Particular solutions in a notched octagon

The vertices are A(0, 0), B(1, 0), C(9, 1), D(8, 3), E(6, 4), F(5, 2), G(1, 4) and H(0, 3), anticlockwise. Enclose the lowest eigenvalues of the continuum −∇² with hard walls.

Bounds are rounded outwards (lower ones down, upper ones up), and the relative error ε is rounded up.

In polar coordinates about a corner, with θ = 0 on the next side and continuous across the polygon, write [ν] = J_ν(1.21r) sin νθ. If ν is a multiple of 180°/angle, this vanishes on both adjacent sides. The sum u of the terms below solves −∇²u = 1.21²u exactly, and is fitted to be small on the walls. Every fit starts from an accurate finite-element estimate of the level.

corner | angle | terms | r, θ at (2, 1.5) | value there
A | 90° | 3.37[2] | 2.500, 36.9° | 1.574
B | 172.87° | −2.03[1.041] − 1.81[2.082] + 1.96[3.124] | 1.803, 49.2° | −1.418
C | 70.56° | −0.41[2.551] | 7.018, 59.3° | 0.033
D | 143.13° | 0.25[1.258] + 0.68[2.515] − 0.99[3.773] | 6.185, 40.6° | −0.174
E | 90° | −0.01[2] | 4.717, −31.4° | −0.002
F | 270° | 0.12[2/3] + 0.49[4/3] + 0.28[2] + 0.19[8/3] + 0.21[10/3] | 3.041, 36.0° | 0.341
G | 108.43° | 0.74[1.660] + 0.3[3.320] | 2.693, 66.8° | 0.257
H | 135° | 0.91[4/3] + 0.04[8/3] | 2.500, 53.1° | 0.389

side | u at its midpoint, corner by corner | proved bound on its size along the side
AB | −0.002 + 0.119 − 0.0004 − 0.215 + 0.060 + 0.053 ≈ 0.015 | 0.025
BC | −0.172 + 0.372 − 0.001 + 0.089 − 0.119 − 0.186 = −0.017 | 0.061
CD | 0.3204 − 0.2599 − 0.0016 − 0.0242 − 0.0976 + 0.0576 = −0.0053 | 0.013
DE | 0.6048 − 0.7030 − 0.0948 − 0.0279 + 0.0395 + 0.1780 = −0.0034 | 0.016
EF | −0.606 + 0.589 − 0.119 + 0.152 + 0.144 − 0.174 = −0.014 | 0.021
FG | 0.002 + 0.135 + 0.109 − 0.403 + 0.004 + 0.181 = 0.028 | 0.039
GH | 0.271 − 0.427 − 0.088 + 0.302 − 0.003 − 0.015 = 0.040 | 0.042
HA | −0.3565 − 0.0441 + 0.2707 − 0.0015 − 0.1449 + 0.2939 = 0.0176 | 0.019

On the disc of radius 1.35 about (2, 1.5), the angular mean of u is 1.000 J₀(1.21r), whose square integrates to 1.000²π×1.35²(J₀² + J₁²), with J₀ = 0.436 and J₁ = 0.573 at the rim. So ‖u‖ ≥ 1.72. Then ε = (wall maximum)√area/‖u‖ ≤ 0.061√23.5/1.72 ≤ 0.18, and Moler–Payne puts a level between 1.21²/(1 ± ε), in [1.24, 1.79]. It is λ₁, since finite elements prove λ₂ ≥ 2.17. Longer sums, with the wavenumber refitted, give:

terms | relative error ε | lower | upper | time
24 | 0.13 | 1.30 | 1.70 | 0.5 s
32 | 0.0063 | 1.489 | 1.509 | 0.6 s
40 | 0.00080 | 1.4973 | 1.4998 | 0.6 s
48 | 0.00037 | 1.4979 | 1.4991 | 1.1 s

With one corner left out and all 40 terms placed at the others, ε is 0.20 without F (ν = 2/3), 0.027 without H (ν = 4/3), 0.014 without B (ν = 1.041), 0.0097 without G (ν = 1.660), 0.0011 without D (ν = 1.258), 0.00086 without A (ν = 2), 0.00083 without E (ν = 2) and 0.00071 without C (ν = 2.551).

Higher levels are enclosed in the same way, and numbered by finite-element bounds on their neighbours.

level | the one before ≤ | the next ≥ | ε, 48 terms | enclosure
2 | 1.50 | 2.83 | 0.0015 | 2.2016 to 2.2084
3 | 2.21 | 4.06 | 0.0017 | 2.8818 to 2.8917
4 | 2.89 | 4.14 | 0.0030 | not identified